Partition function of an Ising antiferromagnet on a random cubic graph

Spins σ = ±1 on sites a to n have H = −ΣJσσ′ over 21 bonds.
J = −1: ae, ag, aj, bc, bd, bl, ch, ci, de, dn, el, fi, fk, fm, gh, gk, hn, ij, jm, kn, lm
Bound ln Z at kT = 2.

Bounds are rounded outwards (lower ones down, upper ones up), and the gaps between them come from the printed numbers.

As a trial state, keep only the tree ag, bl, ci, de, dn, el, fi, fk, gh, gk, hn, ij, jm. Correlations multiply along it, with t = tanh(1/2) = 0.4621, so the other bonds' J⟨σσ⟩ are: ae via ghnd, t⁵; aj via gkfi, t⁵; bc via lednhgkfi, −t¹⁰; bd via le, t³; ch via ifkg, t⁵; fm via ij, t³; kn via gh, t³; lm via ednhgkfij, −t¹⁰. Gibbs–Bogoliubov adds (3t³ + 3t⁵ − 2t¹⁰)/T to 14 ln 2 + 13 ln cosh(1/2), so ln Z ≥ 11.444. Retuning the tree's correlations gives 11.563, with gk moving most, to −0.70.

If a random tree contains each bond with probability ρ, then H is the mean of tree models with couplings J/ρ, and convexity bounds ln Z from above. With the two trees
ae, ag, bc, bl, ci, de, el, fi, fk, gh, ij, kn, lm
ae, aj, bd, ch, ci, dn, fk, fm, gh, gk, hn, jm, lm
equally likely, ln Z ≤ 14 ln 2 + 5 ln cosh(1/2) + 8 ln cosh(1) ≤ 13.775. Over all 43,821 spanning trees, ρ is the effective resistance: about 0.60 on hn, jm, fi, gk, bd, el, gh, ij; about 0.61 on bl, de, fm, kn; about 0.63 on aj, ch, ae, bc; about 0.64 on ag, ci; about 0.65 on dn, lm; 353/541 on fk. The unrounded values give 13.553.

Any n sites can hold Σρ ≤ n − 1, and within that limit the best ρ evens out |J|/ρ. The densest part is the whole graph, with Σ|J| = 21 for 13 tree bonds. So ln Z ≤ 14 ln 2 + 13 ln cosh(21/26) ≤ 13.551, whatever the signs.

Splitting Z by the relative signs of some spins merges them into one, which feels the sum of their fields. Each line bounds one branch's ln Z with its own best ρ, after any constant ΣJσσ′/T among the merged spins.
b = e: field −a − c − 2d − 2l; 13 ln 2 + 2 ln cosh(1) + 10 ln cosh(17/20) ≤ 13.125
b = −e: field a − c; 13 ln 2 + 10 ln cosh(3/4) + 2 ln cosh(1/2) ≤ 11.834
b = e = g: field −2a − c − 2d − h − k − 2l; 12 ln 2 + 3 ln cosh(1) + 8 ln cosh(15/16) ≤ 12.7154
b = e = −g: field −c − 2d + h + k − 2l; 12 ln 2 + 2 ln cosh(1) + 8 ln cosh(7/8) + ln cosh(1/2) ≤ 12.0421
b = −e = g: field −c − h − k; 12 ln 2 + 8 ln cosh(3/4) + 3 ln cosh(1/2) ≤ 10.7443
b = −e = −g: field 2a − c + h + k; 12 ln 2 + ln cosh(1) + 8 ln cosh(13/16) + 2 ln cosh(1/2) ≤ 11.3846
b = e = g = n: field −2a − c − 3d − 2h − 2k − 2l; 11 ln 2 + ln cosh(3/2) + 9 ln cosh(1) ≤ 12.3841
b = e = g = −n: field −2a − c − d − 2l; 11 ln 2 + 2 ln cosh(1) + 5 ln cosh(4/5) + 3 ln cosh(1/2) ≤ 10.3063
b = e = −g = n: field −c − 3d − 2l; 11 ln 2 + ln cosh(3/2) + ln cosh(1) + 5 ln cosh(7/10) + 3 ln cosh(1/2) ≤ 10.4106
b = e = −g = −n: field −c − d + 2h + 2k − 2l; 11 ln 2 + 4 ln cosh(1) + 4 ln cosh(7/8) + 2 ln cosh(1/2) ≤ 10.9683
b = −e = g = n: field −c − d − 2h − 2k; 11 ln 2 + 3 ln cosh(1) + 4 ln cosh(3/4) + 3 ln cosh(1/2) ≤ 10.3194
b = −e = g = −n: field −c + d; 11 ln 2 + 3 ln cosh(2/3) + 7 ln cosh(1/2) ≤ 9.0879
b = −e = −g = n: field 2a − c − d; 11 ln 2 + ln cosh(1) + 5 ln cosh(7/10) + 4 ln cosh(1/2) ≤ 9.6753
b = −e = −g = −n: field 2a − c + d + 2h + 2k; 11 ln 2 + 4 ln cosh(1) + 4 ln cosh(7/8) + 2 ln cosh(1/2) ≤ 10.9683
The table sums Z over these branches and those of further splits, giving each its own retuned tree for the lower bound. The spins are picked greedily for the upper bound, in an untimed search. Gaps are relative to ln Z − 14 ln 2, which by enumeration is 2.656.
spins merged | ln Z ≥ | ln Z ≤ | gap | time
be | 11.752 | 13.368 | 61% | 0.1 s
beg | 11.941 | 13.365 | 54% | 0.2 s
begn | 12.119 | 13.068 | 36% | 0.3 s
begnh | 12.155 | 12.758 | 23% | 0.6 s
begnhd | 12.162 | 12.758 | 22% | 1 s
begnhdk | 12.166 | 12.811 | 24% | 2 s
begnhdkm | 12.292 | 12.646 | 13% | 3 s

Of three rings of 4 bonds, none is frustrated; of two rings of 5 bonds, all are frustrated. Enumeration gives the levels −17 (×6), −15 (×18), −13 (×44), −11 (×158), … and ln Z = 12.360. Bethe's choice ρ = 1 gives 12.226, which the bounds already show to be too low. At other temperatures, without branching, ln Z is bounded as follows.
T | tree ≥ | exact | reweighted ≤
8 | 9.80 | 9.87 | 9.97
4 | 10.11 | 10.36 | 10.74
1 | 18.64 | 19.29 | 22.20
1/2 | 35.40 | 35.85 | 42.72